A particle on a strip of three triangles with four leads

A particle hops with amplitude −1 along the bonds 1–2, 1–3, 2–3, 2–4, 3–4, 3–5, 4–5, and along semi-infinite chains: two at site 1, one at site 4 and one at site 5. The graph's sites have energies ε, and the chains' sites 0. Is the bottom of the spectrum, E₀, a bound state below the band edge −2?
  (a) ε = (0, 2, 1, 1, 0)
  (b) ε = (1, 0, 0, 0, 1)
  (c) ε = (2, 3, 1, 1, 3)
  (d) ε = (0, 0, 1, 0, 1)

Bounds are rounded outwards (lower ones down, upper ones up). Percentages come from the rounded numbers as printed.

(a) No hopping is positive, so for any positive ψ, H minus the ratios Hψ/ψ is a sum of squares. The least ratio is therefore a lower bound, even if ψ is not normalizable. Let ψ change by a factor x with each step out along a chain, where the ratio is then −x − 1/x. With x = 1/2 and ψ = (28, 17, 26, 23, 24), Hψ on the graph is
  −17 − 26 − 28 = −71, 34 − 28 − 26 − 23 = −43, 26 − 28 − 17 − 23 − 24 = −66, 23 − 17 − 26 − 24 − 23/2 = −111/2, −26 − 23 − 12 = −61
The least ratio is −61/24 there and −5/2 outside, so E₀ ≥ −61/24 ≥ −2.5417.

For an upper bound, take x = 1/2 and ψ = (8, 5, 8, 7, 7). A chain at site i has the amplitudes ψᵢx, ψᵢx², …, which add ψᵢ²x²/(1 − x²) to the squared norm and −2ψᵢ²x/(1 − x²) to the energy. Over the chains Σψᵢ² = 226, so ⟨H⟩ = [−2(40 + 64 + 40 + 35 + 56 + 56 + 49) + 50 + 64 + 49 − 226·(4/3)]/[251 + 226·(1/3)] = −2455/979 ≤ −2.5076. As that is below −2, the particle binds.

Hence −2.5417 ≤ E₀ ≤ −2.5076, a gap of 6.7% of the trial state's binding energy (2.5076 − 2 = 0.5076). Numerically (uncertified) E₀ ≈ −2.5114, so the lower bound has 89% of the slack.

(b) With x = 2/5 and ψ = (17, 25, 29, 28, 16), Hψ is
  17 − 25 − 29 − 68/5 = −253/5, −17 − 29 − 28 = −74, −17 − 25 − 28 − 16 = −86, −25 − 29 − 16 − 56/5 = −406/5, 16 − 29 − 28 − 32/5 = −237/5
The least ratio is −253/85 there and −29/10 outside, so E₀ ≥ −253/85 ≥ −2.9765.

For an upper bound, take x = 2/5 and ψ = (4, 6, 7, 7, 4). Over the chains Σψᵢ² = 97, so ⟨H⟩ = [−2(24 + 28 + 42 + 42 + 49 + 28 + 28) + 16 + 16 − 97·(20/21)]/[166 + 97·(4/21)] = −5695/1937 ≤ −2.9401. As that is below −2, the particle binds.

Hence −2.9765 ≤ E₀ ≤ −2.9401, a gap of 3.9% of the trial state's binding energy (2.9401 − 2 = 0.9401). Numerically E₀ ≈ −2.9425, so the lower bound has 93% of the slack.

(c) With x = 1 and ψ = (11, 8, 14, 15, 8), Hψ is
  22 − 8 − 14 − 22 = −22, 24 − 11 − 14 − 15 = −16, 14 − 11 − 8 − 15 − 8 = −28, 15 − 8 − 14 − 8 − 15 = −30, 24 − 14 − 15 − 8 = −13
The least ratio is −2 there and −2 outside, so E₀ ≥ −2. So nothing binds below the band. Long waves on a chain approach −2, so E₀ = −2.

(d) With x = 5/12 and ψ = (27, 29, 26, 29, 16), Hψ is
  −29 − 26 − 45/2 = −155/2, −27 − 26 − 29 = −82, 26 − 27 − 29 − 29 − 16 = −75, −29 − 26 − 16 − 145/12 = −997/12, 16 − 26 − 29 − 20/3 = −137/3
The least ratio is −75/26 there and −169/60 outside, so E₀ ≥ −75/26 ≥ −2.8847.

For an upper bound, take x = 2/5 and ψ = (8, 9, 8, 9, 5). Over the chains Σψᵢ² = 234, so ⟨H⟩ = [−2(72 + 64 + 72 + 81 + 72 + 40 + 45) + 64 + 25 − 234·(20/21)]/[315 + 234·(4/21)] = −7181/2517 ≤ −2.8529. As that is below −2, the particle binds.

Hence −2.8847 ≤ E₀ ≤ −2.8529, a gap of 3.7% of the trial state's binding energy (2.8529 − 2 = 0.8529). Numerically E₀ ≈ −2.8541, so the lower bound has 96% of the slack.